Bounds on the spin states of a dimer of corner-sharing t₂g ions with 10 electrons

The cluster has six orbitals and 10 electrons, with model parameters in eV:
- ion A: orbitals xz, yz and xy at ε = 0; U = 2, J = 0.3
- ion B: orbitals xz, yz and xy at ε = −1; U = 2, J = 0.3
Each atom has Σ εᵢnᵢ + U Σ nᵢ↑nᵢ↓, plus Kanamori's (U − 5J/2)nᵢnⱼ − 2J Sᵢ·Sⱼ + J(c†ᵢ↑c†ᵢ↓cⱼ↓cⱼ↑ + h.c.) for each pair of its orbitals. The hopping −t Σσ (c†ᵢσ cⱼσ + h.c.) has t = 0.7 for A(xz)–B(xz) and A(yz)–B(yz).

E(S) is this finite model's lowest energy with total spin S, measured from 23 eV, the rounded minimum without hopping. Which spin is lowest, and how much of the Hilbert space does a proof need?

Bounds are rounded outwards (lower ones down, upper ones up, after a tiny safety margin that can shift even round values). Unless stated otherwise, differences and percentages come from the printed numbers, and those marked ≤ are rounded up.

Write n(s) for an atom with n electrons and spin s. The atomic multiplets used below are
- A: 4(1) at 8.1; 4(0) at 8.7 and 9.6; 5(1/2) at 14; 6(0) at 21
- B: 4(1) at 4.1; 4(0) at 4.7 and 5.6; 5(1/2) at 9; 6(0) at 15

Sort the states of spin S into classes by the multiplet on each atom. If a state's parts have lengths xₖ, then ⟨H⟩ ≥ Σ fₖxₖ² − 2Σ τₖₗxₖxₗ, where fₖ is class k's atomic energy and τₖₗ, for l < k, is the norm of the hopping between two classes. So this comparison matrix's lowest eigenvalue bounds E(S) from below. H also conserves the parity of the electron count in each of {A(xz), B(xz)}, {A(yz), B(yz)}, A(xy) and B(xy), so each parity sector can have its own matrix, and E(S) is at least the least of their bounds. Numerically a lowest state lies in (even, even, even, even) for S = 0 and (odd, odd, even, even) for S = 1. There the matrix has five classes for S = 0 and three classes for S = 1.

class | A B | f | τ to earlier rows, S = 0 | τ to earlier rows, S = 1 | x² at the bound, S = 1 | true weight
1 | 5(1/2) 5(1/2) | 0 | – | – | 0.568 | 0.568
2 | 4(1) 6(0) | 0.1 | no such state | 0.990 to 1 | 0.378 | 0.378
3 | 4(0) 6(0) | 0.7 | 0.990 to 1 | no such state | – | –
4 | 4(0) 6(0) | 1.6 | 0.808 to 1 | no such state | – | –
5 | 6(0) 4(1) | 2.1 | no such state | 0.990 to 1 | 0.054 | 0.054
6 | 6(0) 4(0) | 2.7 | 0.990 to 1 | no such state | – | –
7 | 6(0) 4(0) | 3.6 | 0.808 to 1 | no such state | – | –

With their entries unrounded, the matrices' lowest eigenvalues are at least −1.1565 and −1.1130. Next, keep all states below a cut in f. Alone they give an upper bound. Keeping their coupling to the rest, whose own block is replaced by floors from its comparison matrix, gives a lower bound. For S = 1 the cuts keep 12 and 15 of 15 states. The last row is a verified diagonalization, and the others took 0.05 s in all.

method | E(0) | E(1)
classes by charge alone | ≥ −0.890 | ≥ −1.113
classes by multiplet | ≥ −1.157 | ≥ −1.113
classes by multiplet and parity | ≥ −1.157 | ≥ −1.113
cut at 1 eV | [−0.890, −0.699] | [−1.113, −0.941]
cut at 3 eV | [−0.890, −0.889] | [−1.113, −1.112]
all states | [−0.8896, −0.8895] | [−1.1130, −1.1129]

For S = 1 the multiplet bound in the sector shown is tight to 10⁻⁶ eV before rounding. Finer classes needn't help: for S = 0, splitting the charge classes by multiplet lowers the bound. The ground state is a triplet, and the singlet is 223.3 to 223.5 meV higher. Given its upper bound, the rows down to classes by charge alone already exclude the other spin shown. Comparing the bounds by multiplet and parity with each other would wrongly favour S = 0.

With every hopping scaled, the bound by multiplet and parity and a numerical eigenvector give these brackets.

factor | E(0) | E(1) | width/|E(1)|
0.25 | [−0.130, −0.098] | [−0.21864, −0.21863] | ≤0.01%
0.5 | [−0.420, −0.321] | [−0.50150, −0.50149] | ≤0.01%
1.5 | [−1.973, −1.517] | [−1.75817, −1.75816] | ≤0.01%
2 | [−2.822, −2.170] | [−2.42156, −2.42155] | ≤0.01%